Is Seidl's plan optimal for two electrons with a softened Coulomb repulsion?

On a continuous line, the unit cells from x = 0 to 6 have constant densities ρ = A 0.2, B 0.5, C 0.4, D 0.3, E 0.4, F 0.2. Pairs at distance d repel with w = 1/√(d² + 9). V is the least mean repulsion of any plan, a joint distribution of the 2 positions with density ρ.

Bounds on V are rounded outwards (lower ones down, upper ones up), and percentages come from the printed numbers. Numbers after “at least” are rounded down, and those after “within” up, as is the constant κ.

With ∫xρ = 5.8 and ∫x²ρ ≈ 21.67, the mean d² of a pair is at most 2(21.67 − 33.64/2) = 9.70, which would need a fixed centre of mass. As w is falling and convex in d², V ≥ 0.231.

The running totals of ρ are 0.2, 0.7, 1.1, 1.4, 1.8, 2. Seidl's plan puts particles where they reach t and t + 1, for t uniform in (0, 1), moving linearly through
t | positions | repulsion, at the unrounded positions
0 | 0, 2.75 | 0.246
0.1 | 0.5, 3 | 0.256
0.2 | 1, 3.33 | 0.263
0.4 | 1.4, 4 | 0.252
0.7 | 2, 4.75 | 0.246
0.8 | 2.25, 5 | 0.246
1 | 2.75, 6 | 0.226
Integrating over t gives V ≤ 0.2489083. The plan would be optimal if w were convex in d, but w is concave below d ≈ 2.12. The tangent at d = 3.82 stays under w down to 0, and using it on that stretch makes w convex and gives V ≥ 0.2440488. The two differ because neighbours come within 2.34.

A plan on cell centres becomes a continuous one, with the same distances, when all particles slide together across their cells. This one gives V ≤ 0.2497:
probability | cells | d | repulsion, rounded
0.2 | AD | 3 | 0.2357
0.1 | BD | 2 | 0.2774
0.4 | BE | 3 | 0.2357
0.1 | CC | 0 | 0.3333
0.2 | CF | 3 | 0.2357

For a lower bound, take any plan and round each coordinate up or down at random, independently and without bias, to a mesh of spacing h. That adds a variance of h²/6 on average, so if w″ ≤ κ the repulsion rises by at most κh²/6 for each pair. Here w″ peaks at d² = 13.5, and κ = 0.0075 suffices. Whatever the plan, each cell's weight goes equally to its ends, giving node occupations m. So for any potential u on the nodes, the rounded plan costs at least the mesh bound, Σmu + min(repulsion − Σu), minimized over all their configurations. For h = 1, with an optimal u rounded:
x = 0, 1, 2, 3, 4, 5, 6: m = 0.1, 0.35, 0.45, 0.35, 0.35, 0.3, 0.1; u = 0.0186, 0.0602, 0.0991, 0.1162, 0.0746, 0.0357, 0
Rounded down, Σmu is 0.14501 and the minimum is 0.1009, with particles at 2 and 6.

Finer meshes, with upper bounds from sliding plans across cells of side h (the best of which stands for V in gap/V), give
h | nodes | mesh bound | κh²/6, rounded up | V ≥ | V ≤ | gap/V | time
1 | 7 | 0.2459 | 0.0013 | 0.2446 | 0.2497 | 2.1% | 0.01 s
1/2 | 13 | 0.24687 | 0.00032 | 0.24655 | 0.24767 | 0.45% | <0.01 s
1/4 | 25 | 0.24715 | 0.00008 | 0.24707 | 0.24742 | 0.14% | 0.01 s
1/8 | 49 | 0.247257 | 0.000020 | 0.247237 | 0.247307 | 0.028% | 0.02 s
1/16 | 97 | 0.2472711 | 0.0000049 | 0.2472662 | 0.2472853 | 0.0077% | 0.04 s
1/32 | 193 | 0.2472748 | 0.0000013 | 0.2472735 | 0.2472791 | 0.0023% | 0.09 s

In the finest mesh plan, particles come as close as 0.031, and the centre of mass has variance 0.41, against 0.62 in Seidl's. A particle's mean distance to its nearest neighbour, by its cell, is (uncertified)
cell | A | B | C | D | E | F
Seidl's plan | 2.52 | 2.59 | 2.84 | 2.45 | 2.69 | 3.00
mesh plan | 2.97 | 2.98 | 1.54 | 2.62 | 2.98 | 3.35

The best of these bounds are 0.2472735 ≤ V ≤ 0.2472791, so Seidl's plan is too high by at least 0.65%. Changing the range in w = 1/√(d² + s), and taking the better of the mesh h = 1/16 and the bounds from Seidl's plan:
s | V ≥ | V ≤ | Seidl's plan | which is
1 | 0.3516 | 0.3517 | 0.3517 | optimal, as the tangent at d = 1.28 leaves w unchanged at all its distances
4 | 0.299929 | 0.299939 | 0.299939 | within 0.0034%, but not proved optimal
25 | 0.1737 | 0.1738 | 0.1764 | too high by at least 1.4%
81 | 0.10541 | 0.10542 | 0.10649 | too high by at least 1.0%